Choosing moments to bound the energy of a seven-site cluster with 15 bonds in the Hubbard model

The seven sites have one orbital each, and the 15 bonds are 1–2–3–4–5, 1–3, 1–4, 1–5, 1–6, 2–4, 2–6, 2–7, 3–5, 3–7, 4–6 and 4–7. The Hamiltonian is H = −t Σ hᵢⱼ + U Σ nᵢ↑nᵢ↓, where hᵢⱼ = Σσ (c†ᵢσ cⱼσ + h.c.) hops along a bond. Here t = 1 and U = 2, so energies are in units of t.

E₀ is the lowest energy of this finite lattice model with four electrons. Which of 10 families of constraints raise a lower bound on it most cheaply?

Bounds are rounded outwards (lower ones down, upper ones up), and in the table of candidates, shares between 1.5% and 2% are rounded down. Unless stated otherwise, gaps and percentages come from the printed numbers.

The one-electron levels are −4.511, −0.618 (twice), 0.759, 1.618 (twice) and 1.753, so four free electrons leave an open shell, with two in the two orbitals at −0.618, at a total of −10.26. With the interaction, the best determinant found, with Sᶻ = 1, gives E₀ ≤ −9.5153, and a Lanczos vector of spin 1 over 441 determinants gives E₀ ≤ −9.6032. Their difference, 0.0879, serves as the correlation energy.

A ground state makes the matrix ⟨A†B⟩ positive semidefinite for A, B in any list of operators, and has ⟨A†(Σnᵢ − 4)⟩ = 0, so the least ⟨H⟩ under these conditions is a lower bound. The first list has 1, cᵢσ, nᵢ, nᵢ↑nᵢ↓, cᵢ↑cᵢ↓, the spins Sᵢ and their adjoints. Averaging over spin rotations and the six permutations of the sites that preserve H leaves 46 unknown moments, and the bound is −10.2589, which up to rounding is no better than dropping the interaction. No state has the optimal moments found. They make site 4 empty, single and double with probabilities p₀ = 0.556, p₁ = 0.444 and p₂ = 0.000, for which Cauchy–Schwarz limits √(⟨h₁₄⟩² + ⟨h₂₄⟩² + ⟨h₃₄⟩² + ⟨h₄₅⟩² + ⟨h₄₆⟩² + ⟨h₄₇⟩²) to √(8p₁)(√p₀ + √p₂) = 1.41, yet they have √(0.789² + 0.789² + 0.789² + 0.547² + 0.547² + 0.547²) = 1.66.

At site 5 the equations of motion are
  [c₅↑, H] = −c₁↑ − c₃↑ − c₄↑ + 2n₅↓c₅↑,
  [n₅↓c₅↑, H] = 2n₅↓c₅↑ − (n₅↓c₁↑ − S⁻₅c₁↓ + c†₁↓c₅↑c₅↓) − (n₅↓c₃↑ − S⁻₅c₃↓ + c†₃↓c₅↑c₅↓) − (n₅↓c₄↑ − S⁻₅c₄↓ + c†₄↓c₅↑c₅↓).
They suggest some of these 10 candidates, each taken together with adjoints, spin-rotated images and i ↔ j:
- Hubbard operators: nᵢ↓cᵢ↑ on the 7 sites
- bond hops: c†ᵢσ cⱼσ′ on the 15 bonds
- bond pairs: cᵢσ cⱼσ′ on the 15 bonds
- spin-dressed electrons: Sᶻᵢcⱼ↑ + S⁻ᵢcⱼ↓ on the 15 bonds
- charge-dressed electrons: nᵢcⱼ↑ on the 15 bonds
- exchange operators: Sᵢ·Sⱼ on the 15 bonds
- spin-dressed Hubbard operators: Sᶻᵢ(nⱼ↓ − ½)cⱼ↑ + S⁻ᵢ(nⱼ↑ − ½)cⱼ↓ on the 15 bonds
- distant spin dressings: Sᶻᵢcₖ↑ + S⁻ᵢcₖ↓ on the 6 pairs i, k two bonds apart
- distant hops: c†ᵢσ cₖσ′ on the 6 pairs i, k two bonds apart
- two-site density matrices: ρ ⪰ 0 on the 15 bonds

Each round tries every candidate left. The table gives the share of the remaining gap that it closes, and in brackets the moments that it adds. Of those that close at least 2% and a third of the round's largest share, the best per added moment is kept. A row ends when its family is kept. We stop after six rounds. Figures for sets whose bounds aren't printed use unrounded values.

candidate | round 1 | round 2 | round 3 | round 4 | round 5 | round 6
Hubbard operators | 39% (16)
bond hops | 39% (100) | 43% (93) | 40% (93) | 9% (85) | 12% (59) | 21% (41)
bond pairs | 0.2% (64) | 22% (57) | 0.1% (57) | <0.1% (57) | 1.7% (45) | 10% (33)
spin-dressed electrons | 0% (109) | 80% (112) | 73% (112) | 54% (144)
charge-dressed electrons | 9% (101) | 30% (104) | 9% (104) | 24% (148) | 42% (163)
exchange operators | 0% (44) | 0% (44) | 5% (44) | 0% (43) | 4% (29) | 0% (29)
spin-dressed Hubbard operators | 0% (121) | 30% (112) | 44% (112) | 20% (165) | 36% (215) | 37% (297)
distant spin dressings | 0% (27) | 81% (32) | 77% (32)
distant hops | 0% (34) | 6% (31) | 15% (31) | 5% (26) | 1.6% (16) | 5% (10)
two-site density matrices | 2% (11) | 27% (0)

round | added | moments | largest block | seconds for the kept set | E₀ ≥ | gap/correlation energy
1 | Hubbard operators | 62 | 10 | 0.06 | −10.0008 | 452%
2 | two-site density matrices | 62 | 10 | 0.08 | −9.8918 | 328%
3 | distant spin dressings | 94 | 17 | 0.1 | −9.6701 | 76%
4 | spin-dressed electrons | 238 | 34 | 0.3 | −9.6337 | 35%
5 | charge-dressed electrons | 401 | 50 | 0.8 | −9.6208 | 20%
6 | bond hops | 442 | 50 | 0.8 | −9.6171 | 16%

The distant spin dressings work together with the Hubbard operators: they raise the bound by under 0.001 in round 1, but by 0.324 in round 2. Once the distant spin dressings are in, the gain from spin-dressed electrons falls from 0.211 to 0.0364. Leaving one family out of the final set multiplies its gap by 6.5 (Hubbard operators), 1.07 (two-site density matrices), 2.4 (distant spin dressings), 3.2 (spin-dressed electrons), 1.94 (charge-dressed electrons) and 1.27 (bond hops).

Here are some uncertified moments of the optima found, beside the symmetry-averaged trial state's. Some spin correlations are left out.

moment | round 1 | round 2 | round 6 | trial state
⟨n₁⟩ | 0.535 | 0.528 | 0.519 | 0.518
⟨n₄⟩ | 0.427 | 0.425 | 0.454 | 0.455
⟨n₅⟩ | 0.656 | 0.663 | 0.663 | 0.664
⟨n₁↑n₁↓⟩ | 0.018 | 0.025 | 0.044 | 0.046
⟨n₄↑n₄↓⟩ | 0.036 | 0.036 | 0.039 | 0.040
⟨n₅↑n₅↓⟩ | 0.009 | 0.016 | 0.033 | 0.034
⟨h₁₂⟩ | 0.521 | 0.523 | 0.531 | 0.534
⟨h₁₄⟩ | 0.772 | 0.770 | 0.792 | 0.794
⟨h₁₅⟩ | 0.789 | 0.785 | 0.761 | 0.760
⟨h₄₅⟩ | 0.541 | 0.539 | 0.541 | 0.540
⟨S₁·S₂⟩ | – | – | −0.024 | −0.022
⟨S₁·S₄⟩ | – | – | −0.068 | −0.068
⟨S₁·S₅⟩ | – | – | −0.044 | −0.039
⟨S₄·S₅⟩ | – | – | −0.034 | −0.034

With the multipliers checked in interval arithmetic, the families kept give −9.6171 ≤ E₀ ≤ −9.6032. For other values of U, here is the bracket with the first list and Hubbard operators, and the share of it that one more family closes.

U | −8 | −2 | 1 | 4 | 8 | 16
E₀ ≤ | −20.083 | −12.089 | −9.905 | −9.124 | −8.504 | −7.899
E₀ ≥ | −20.856 | −12.489 | −10.125 | −9.782 | −9.441 | −9.035
bond hops | 7% | 28% | 46% | 40% | 34% | 29%
bond pairs | 0% | 0% | 24% | 20% | 16% | 12%
spin-dressed electrons | 10% | 18% | 81% | 77% | 73% | 70%
charge-dressed electrons | 39% | 29% | 29% | 30% | 31% | 33%
exchange operators | 0% | 0% | 0% | 0% | 0% | 0%
spin-dressed Hubbard operators | 5% | 5% | 29% | 32% | 37% | 48%
distant spin dressings | 10% | 36% | 84% | 78% | 74% | 64%
distant hops | 0% | 0% | 7% | 6% | 5% | 4%
two-site density matrices | 3% | 0.1% | 28% | 25% | 21% | 15%